Weighted clusters for the spin-1/2 Heisenberg model on a planar tiling (3.5²; 5⁴; 5⁶), J = (0.4, 0.5, 1)

Spins 1/2 sit on an infinite planar tiling with the polygons (3.5²; 5⁴; 5⁶) around its vertices. Its 2D cell has ten sites (A, B1 to B3, C1 to C6), and B1(−1,1) is B1 shifted by (−1,1) cells. Each cell's 18 bonds form three symmetry classes:
class 1, J₁ = 0.4: A–B1, A–B1(−1,1), A–B2, A–B2(0,1), A–B3, A–B3(−1,0) (making a connected net)
class 2, J₂ = 0.5: B1–C1, B1–C6, B2–C3(−1,0), B2–C4, B3–C2, B3–C5(0,1) (making three-site paths)
class 3, J₃ = 1: C1–C2, C1–C3, C2–C3, C4–C5, C4–C6, C5–C6 (making triangles)
H = Σ J Sᵢ·Sⱼ counts each bond once, with ħ = 1. Bound the ground-state energy per site, e.

Bounds are rounded outwards (lower ones down, upper ones up). Unless stated otherwise, gaps and percentages come from the printed numbers.

Let c₁, c₂, c₃ be the means of ⟨S·S⟩ over each class. Then e = 0.24 c₁ + 0.3 c₂ + 0.6 c₃. Adding angular momenta shows 2c₂ ≥ −1 on a two-arm star (B1, C1, C6), 2c₁ + 2c₂ ≥ −3/2 on a four-arm star (B1, A, C1, C6, A(1,−1)) and 3c₃ ≥ −3/4 on a triangle (C1, C2, C3). Multiplying by 0.03, 0.12 and 0.2 and summing gives e ≥ −0.3600.

Any state bounds e from above. These repeat a unit along the given cell vectors, perhaps with commuting or disjoint gates on top, so that interval arithmetic can evaluate them on the infinite lattice.
optimized unit | repeated by | e ≤
ten unentangled spins | (1,0) (0,1) | −0.1733
ten spins with 18 commuting gates exp(−iθSᶻSᶻ), one a bond, in local axes | (1,0) (0,1) | −0.2754
one 10-site cluster | (1,0) (0,1) | −0.2834
one 10-site cluster joined by two 4-site gates | (1,0) (0,1) | −0.2893

For Anderson's cluster bound, spread one cell's total couplings, 2.4 for c₁, 3 for c₂ and 6 for c₃, over the matching terms in a cluster, to make an operator W. Averaged over its symmetry copies, ⟨W⟩ = 10e in the ground state, so e ≥ λ/10 for its lowest eigenvalue λ. The weights can be tuned, and other terms added with weights that cancel over equivalent places, since neither changes that average. These are six of 47 clusters tried with tuned weights, each the best trade-off of bound and simplicity in its size range, except III, picked as a weaker contrast:
I, C1 with its three neighbours and three further sites: C1, B1, C6, C2, C3, A, A(1,−1)
II, C1 with its three neighbours and five further sites: C1, B1, C6, C2, C3, B3, B2(1,0), A, A(1,−1)
III, a class-3 triangle with its three neighbours and three further sites: C1, C2, C3, B1, B3, B2(1,0), A, A(1,0), A(1,−1)
IV, C1 with its three neighbours and six further sites: C1, B1, C6, C2, C3, B3, B2(1,0), A(1,0), A, A(1,−1)
V, a class-1 hexagon with seven of its 18 neighbours: A, B1, A(1,−1), B2(1,0), A(1,0), B3, C1, C2, C3, C4(1,0), C5(0,1), B2(0,1), B3(1,−1)
VI, C1 with its three neighbours and ten further sites: C1, B1, C6, C2, C3, B3, B2(1,0), A(1,0), A, A(1,−1), C4(1,0), C5(0,1), B2(0,1), B3(1,−1)

The table has certified lower bounds on e, with the number of free weights in brackets. The gap is from a row's best bound to the best trial state's energy, relative to that energy's magnitude, 0.2893.
cluster | sites | bonds by class | equal weights | tuned weights | added pair terms | added four-site terms | gap | seconds
I | 7 | 2+2+3 | −0.3536 | −0.3429 (2) | −0.3184 (4) | −0.3181 (8) | 10% | 0.1
II | 9 | 4+4+3 | −0.3450 | −0.3288 (4) | −0.3173 (9) | −0.3140 (55) | 8.5% | 0.7
III | 9 | 6+3+3 | −0.3355 | none free | none free | none free | 16% | <0.1
IV | 10 | 6+4+3 | −0.3378 | −0.3254 (5) | −0.3161 (14) | −0.3135 (143) | 8.4% | 3
V | 13 | 8+5+3 | −0.3541 | −0.3213 (6) | −0.3138 (22) | not run | 8.5% | 2
VI | 14 | 8+6+3 | −0.3471 | −0.3187 (7) | −0.3124 (29) | not run | 8.0% | 4
On VI, tuned weights close 49% of the gap from −0.3471 and added pair terms 11%.

Number the sites of VI from 1 to 14. Each row's terms share its weight evenly.
for | terms | equal weight | mean in a ground state of that W | tuned weight
c₁ | 2–9, 2–10 | 0.6 | −0.151 | 0.79
c₁ | 6–8, 7–8 | 0.6 | −0.262 | 0.77
c₁ | 6–9, 7–10 | 0.6 | −0.145 | 0.79
c₁ | 9–13, 10–14 | 0.6 | −0.690 | 0.05
c₂ | 1–2 | 0.5 | −0.084 | 0.73
c₂ | 2–3 | 0.5 | −0.680 | 0.27
c₂ | 4–6, 5–7 | 1 | −0.343 | 1.46
c₂ | 6–12, 7–11 | 1 | −0.516 | 0.54
c₃ | 1–4, 1–5 | 4 | −0.451 | 4
c₃ | 4–5 | 2 | 0.161 | 2
Equal weights let c₃ be −0.451 on 1–4 but 0.161 on the equivalent 4–5. Tuning gives these two terms the weights 2.0 and 2.0, and both means become −0.244 in a mixture of the tuned W's lowest states. For total Sᶻ = 0, 1, 2, 3, 4, W's lowest levels are −3.1865, −3.1865, −3.1771, −3.1634, −2.7593, and no other sector goes below the least of them. With these rounded weights, interval Cholesky factorization proves W ≥ −3.1865, so e ≥ −0.3187.

That optimum still tells apart operators that the lattice makes equivalent. Added terms equalize the sets (a), (b) and (c) in turn, each the best of up to four tried, using ten of the 22 further free weights.
set | added terms | mean just before its turn | weight
(a) | S·S on 1–9, 1–10 | 0.076 | −0.21
(a) | S·S on 3–9, 3–10 | 0.212 | 0.26
(a) | S·S on 4–8, 5–8 | 0.075 | −0.19
(a) | S·S on 4–9, 5–10 | 0.075 | −0.28
(a) | S·S on 8–11, 8–12 | 0.213 | 0.22
(a) | S·S on 9–12, 10–11 | 0.213 | 0.2
(b) | S·S on 2–11, 2–12 | 0.049 | 0.02
(b) | S·S on 3–6, 3–7 | 0.050 | 0.09
(b) | S·S on 4–13, 5–14 | −0.054 | −0.11
(b) | S·S on 6–11, 7–12 | 0.050 | 0
(c) | S·S on 2–6, 2–7 | 0.041 | −0.04
(c) | S·S on 6–7 | 0.038 | −0.06
(c) | S·S on 6–13, 7–14 | 0.068 | 0.1
The ten earlier weights are now 0.78, 0.73, 0.79, 0.1, 0.64, 0.37, 1.27, 0.72, 4, 2. With this rounding, W ≥ −3.1248, so e ≥ −0.3125, a gain of 0.0062. With unrounded weights, the three steps bring 90%, 8% and 2% of the gain. The table's −0.3124 comes from a separate certificate, with all 29 free weights tuned to seven decimals.

The best lower bound is the table's entry for VI with added pair terms, whose certificate isn't printed. So −0.3124 ≤ e ≤ −0.2893, which is 0.1160 to 0.1391 below the unentangled state's −0.1733.
uncertified mean | optimum of cluster VI | best trial state | difference × coefficient in e
c₁ | −0.2828 | −0.2187 | 0.0154
c₂ | −0.3288 | −0.3017 | 0.0081
c₃ | −0.2430 | −0.2439 | −0.0005
The last column adds up to 0.0230, which differs from cluster VI's gap of 0.0231 owing to rounding.

Retuning cluster V, without added terms, at other values of J₁ gives these bounds, beside its uncertified means:
J₁ | e ≥ | c₁ | c₂ | c₃
−0.2 | −0.2852 | 0.11 | −0.44 | −0.23
0 | −0.2757 | 0.01 | −0.45 | −0.24
0.2 | −0.2897 | −0.18 | −0.42 | −0.24
0.6 | −0.3628 | −0.36 | −0.29 | −0.25
0.8 | −0.4070 | −0.38 | −0.26 | −0.25
1.2 | −0.4986 | −0.39 | −0.24 | −0.25
Used as a trial state at another J₁, the original ground state has energy e + (0.6 c₁)(J₁ − 0.4), which can't be below that row's bound. Since e ≤ −0.2893, J₁ = 1.2 gives c₁ ≥ (−0.4986 + 0.2893)/0.48 ≥ −0.437 and J₁ = 0 gives c₁ ≤ (−0.2757 + 0.2893)/(−0.24) ≤ −0.056.